Classical spins with Dzyaloshinskii–Moriya and Kitaev terms on the diamond lattice, with J₁, D₁, J₂ and K₂

The infinite diamond lattice has sites (0,0,0), (1,1,1), repeated with periods (2,2,0), (2,0,2) and (0,2,2), with metric R² = x² + y² + z². Each site has a classical unit vector S in three dimensions, and each pair of class 1 has the energy J₁ S·S′ + D₁ n·(S×S′) and each pair of class 2 has the energy J₂ S·S′ + K₂ S_γS′_γ. For the separation (x, y, z) from S to S′, n is the shortest integer vector along it, and γ is the axis on which n vanishes.

class | R² | example | pairs per site
1 | 3 | (0,0,0) to (1,1,1) | 2
2 | 8 | (0,0,0) to (2,2,0) | 6

Bound the ground-state energy per site, E₀, for (J₁, D₁, J₂, K₂) = (2, 3, −2, −3), (−4, 5, 2, −2), (−5, −1, −1, −2) and (1, 1, −1, 2).

Decimal bounds are rounded outwards (lower ones down, upper ones up). Gaps come from the printed bounds.

The Luttinger–Tisza method relaxes |S| = 1 on every site to ⟨|S|²⟩ = 1 on average. The energy is then a quadratic form in Fourier modes, so E₀ ≥ min λ(k), where λ is the lowest eigenvalue of Λ = ½ Σ M e^(ik·r), summed over the separations r from one sublattice to another, with M the matrix of a bond S·MS′. Here k·r = ux + vy + wz, and the sublattices are those of (0,0,0) and (1,1,1). The nonzero upper entries are
Λ(1x,1x) = Λ(2x,2x) = 2J₂(cos 2u cos 2v + cos 2u cos 2w + cos 2v cos 2w) + 2K₂ cos 2v cos 2w
Λ(1x,2x) = Λ(1y,2y) = Λ(1z,2z) = 2J₁(cos u cos v cos w − i sin u sin v sin w)
Λ(1x,2y) = 2D₁(i cos u cos v sin w − sin u sin v cos w)
Λ(1x,2z) = −2D₁(i cos u sin v cos w − sin u cos v sin w)
Λ(1y,1y) = Λ(2y,2y) = 2J₂(cos 2u cos 2v + cos 2u cos 2w + cos 2v cos 2w) + 2K₂ cos 2u cos 2w
Λ(1y,2x) = −2D₁(i cos u cos v sin w − sin u sin v cos w)
Λ(1y,2z) = −2D₁(cos u sin v sin w − i sin u cos v cos w)
Λ(1z,1z) = Λ(2z,2z) = 2J₂(cos 2u cos 2v + cos 2u cos 2w + cos 2v cos 2w) + 2K₂ cos 2u cos 2v
Λ(1z,2x) = 2D₁(i cos u sin v cos w − sin u cos v sin w)
Λ(1z,2y) = 2D₁(cos u sin v sin w − i sin u cos v cos w)

Symmetric points of the zone, with some exact eigenvalues, are:
k₁ = (0°, 0°, 0°): 6J₂ + 2K₂ − 2J₁ (×3), 2J₁ + 6J₂ + 2K₂ (×3)
k₂ = (90°, 0°, 0°): −2D₁ − 2J₂ − 2K₂ (×2), 2D₁ − 2J₂ − 2K₂ (×2), 2K₂ − 2J₂ (×2)
k₃ = (90°, 45°, 0°): −2J₂ (×2), and four more
k₄ = (45°, 45°, 45°): −J₁, J₁, and four more

For (2, 3, −2, −3), the largest singular value of M is √31 in class 1 and 5 in class 2, so term by term E₀ ≥ −2·√31 − 6·5 ≥ −41.14.
In floating point, λ = −22, −2, 0.2918, −5.5678 at the symmetric points. The least found is −22.3447, at k = (3.8°, 3.8°, 3.8°). A grid of N steps along each reciprocal period misses at most B(2π/N)²/8, where B sums bounds on Λ's second derivatives in those phases. With B = 36, the grids N = 8, 64, 8192 (refined only where needed, in interval arithmetic) have the least λ = −22, −22.3407, −22.3447, and so prove E₀ ≥ −24.8, −22.385, −22.3448, in 3 s.
Collinear spins with periods (2,2,0), (2,0,2), (0,2,2), pointing along [0,0,−1] at (0,0,0); [0,0,1] at (1,1,1), have energies per site, coupling by coupling, of (−4, 0, −12, −6) and E = −22. Coplanar spins at azimuth k·r + φ on the site at r (one φ for each sublattice), with k = (3.8°, 3.8°, 3.8°), φ = (0°, 179.5°), all at polar angle 90° (as whenever none is given), turning right-handedly about (1,1,1) and averaged over a common phase, have energies (−3.9735, −0.6861, −11.7901, −5.8950) and E ≤ −22.3447. So −22.3448 ≤ E₀ ≤ −22.3447. Relative to the size of the upper bound, the gaps were 84% (terms) and 0.00045% (Luttinger–Tisza, all from the grid and rounding).

For (−4, 5, 2, −2), the largest singular value of M is √91 in class 1 and 2 in class 2, so term by term E₀ ≥ −2·√91 − 6·2 ≥ −31.08.
Here λ = 0, −10, −12.1980, −9.5394 at the symmetric points. The least found is −12.7243, at k = (57.8°, 57.8°, 0°). With B = 111/4, the grids N = 8, 64, 8192 have the least λ = −12.6690, −12.7238, −12.7243, and so prove E₀ ≥ −14.9, −12.758, −12.7244, in 10 s. The eigenvector there is elliptical, with axis ratio 0.81 on the first sublattice.
Noncoplanar spins, optimized in the 6-site cell with periods (2,0,2), (0,4,0), (−2,2,4) (directions not listed), have energies (−1.53661, −8.76896, −2.96424, 0.63765) and E ≤ −12.6321. So −12.7244 ≤ E₀ ≤ −12.6321. The gaps were 146% (terms) and 0.73% (Luttinger–Tisza).

For (−5, −1, −1, −2), the largest singular value of M is √28 in class 1 and 3 in class 2, so term by term E₀ ≥ −2·√28 − 6·3 ≥ −28.59.
Here λ = −20, −2, 1.1716, −5.2915 at the symmetric points. The least found is −20.0545, at k = (1.8°, 1.8°, 1.8°). With B = 183/8, the grids N = 8, 64, 8192 have the least λ = −20, −20.0519, −20.05448, and so prove E₀ ≥ −21.8, −20.080, −20.0545, in 2 s.
Parallel spins along (0,−1,0) have energies (−10, 0, −6, −4) and E = −20. Coplanar spins with k = (1.8°, 1.8°, 1.8°), φ = (0°, 0°), turning right-handedly about (1,1,1) and averaged over a common phase, have energies (−9.9852, −0.1087, −5.9763, −3.9842) and E ≤ −20.0544. So −20.0545 ≤ E₀ ≤ −20.0544. The gaps were 43% (terms) and 0.00050% (Luttinger–Tisza, all from the grid and rounding).

For (1, 1, −1, 2), the largest singular value of M is 2 in class 1 and 1 in class 2, so term by term E₀ ≥ −2·2 − 6·1 = −10.
Here λ = −4, −4, −2.8284, −2 at the symmetric points. The least found is −4.8284, at k = (45°, 0°, 0°). With B = 99/8, the grids N = 8, 64, 8192 each have the least λ = −4.8284, and so prove E₀ ≥ −5.79, −4.844, −4.8285, in 2 s.
Coplanar spins with k = (45°, 0°, 0°), φ = (0°, 180°), turning right-handedly about (1,0,0) and averaged over a common phase, have energies (−1.4142, −1.4142, −2, 0) and E ≤ −4.8284. So −4.8285 ≤ E₀ ≤ −4.8284. The gaps were 107% (terms) and 0.0021% (Luttinger–Tisza, all from the grid and rounding).